Particular solutions in a notched heptagon

The vertices are A(0, 0), B(6, 0), C(7, 1), D(4, 2), E(7, 3), F(4, 4) and G(1, 4), anticlockwise. Enclose the lowest eigenvalues of the continuum −∇² with hard walls.

Bounds are rounded outwards (lower ones down, upper ones up), and the relative error ε is rounded up.

In polar coordinates about a corner, with θ = 0 on the next side and continuous across the polygon, write [ν] = J_ν(1.12r) sin νθ. If ν is a multiple of 180°/angle, this vanishes on both adjacent sides. The sum u of the terms below solves −∇²u = 1.12²u exactly, and is fitted to be small on the walls. Every fit starts from an accurate finite-element estimate of the level.

corner | angle | terms | r, θ at (2.5, 2) | value there
A | 75.96° | −0.45[2.370] | 3.202, 38.7° | −0.20825
B | 135° | −0.31[4/3] + 0.28[8/3] | 4.031, 105.3° | −0.09082
C | 63.43° | 0.3[2.838] | 4.610, 5.9° | 0.02561
D | 323.13° | 1.1[0.557] − 0.29[1.114] − 0.63[1.671] + 0.45[2.228] + 0.66[2.785] − 0.4[3.342] − 0.26[3.899] | 1.500, 161.6° | 0.99470
E | 36.87° | 1.85[4.882] | 4.610, 31.0° | 0.26665
F | 161.57° | −0.09[1.114] − 1.47[2.228] − 0.69[3.342] | 2.500, 53.1° | −0.60821
G | 104.04° | 1.21[1.730] + 0.55[3.460] | 2.500, 50.9° | 0.61783

side | u at its midpoint, corner by corner | proved bound on its size along the side
AB | 0.1201 + 0.2469 − 0.6380 + 0.2266 + 0.0578 = 0.0134 | 0.019
BC | 0.0247 + 0.0047 + 0.0685 + 0.0595 − 0.1499 = 0.0075 | 0.0090
CD | 0.0575 − 0.1469 − 0.0263 + 0.5377 − 0.4194 = 0.0026 | 0.013
DE | 0.1065 − 0.0942 − 0.0657 + 0.3504 − 0.2959 = 0.0011 | 0.019
EF | 0.1328 + 0.0418 − 0.1045 + 0.0343 − 0.1051 = −0.0007 | 0.049
FG | −0.032 + 0.092 − 0.008 − 0.301 + 0.267 = 0.018 | 0.031
GA | 0.0719 − 0.0373 + 0.2616 + 0.3882 − 0.6705 = 0.0139 | 0.020

On the disc of radius 1.5 about (2.5, 2), the angular mean of u is 0.998 J₀(1.12r), whose square integrates to 0.998²π×1.5²(J₀² + J₁²), with J₀ = 0.410 and J₁ = 0.577 at the rim. So ‖u‖ ≥ 1.87. Then ε = (wall maximum)√area/‖u‖ ≤ 0.049√21/1.87 ≤ 0.13, and Moler–Payne puts a level between 1.12²/(1 ± ε), in [1.11, 1.45]. It is λ₁, since finite elements prove λ₂ ≥ 2.87. Longer sums, with the wavenumber refitted, give:

terms | relative error ε | lower | upper | time
24 | 0.018 | 1.244 | 1.290 | 0.5 s
32 | 0.0032 | 1.2635 | 1.2717 | 0.6 s
40 | 0.00079 | 1.2665 | 1.2686 | 0.7 s
48 | 0.00019 | 1.26731 | 1.26780 | 0.8 s

With one corner left out and all 40 terms placed at the others, ε is useless without D (ν = 0.557), 0.018 without F (ν = 1.114), 0.0081 without G (ν = 1.730), 0.0020 without A (ν = 2.370), 0.0017 without B (ν = 4/3), 0.00094 without C (ν = 2.838) and 0.00081 without E (ν = 4.882).

Higher levels are enclosed in the same way, and numbered by finite-element bounds on their neighbours.

level | the one before ≤ | the next ≥ | ε, 48 terms | enclosure
2 | 1.27 | 2.98 | 0.00025 | 2.9172 to 2.9188
3 | 2.92 | 4.20 | 0.00027 | 3.0441 to 3.0458
4 | 3.05 | 4.77 | 0.00093 | 4.2701 to 4.2782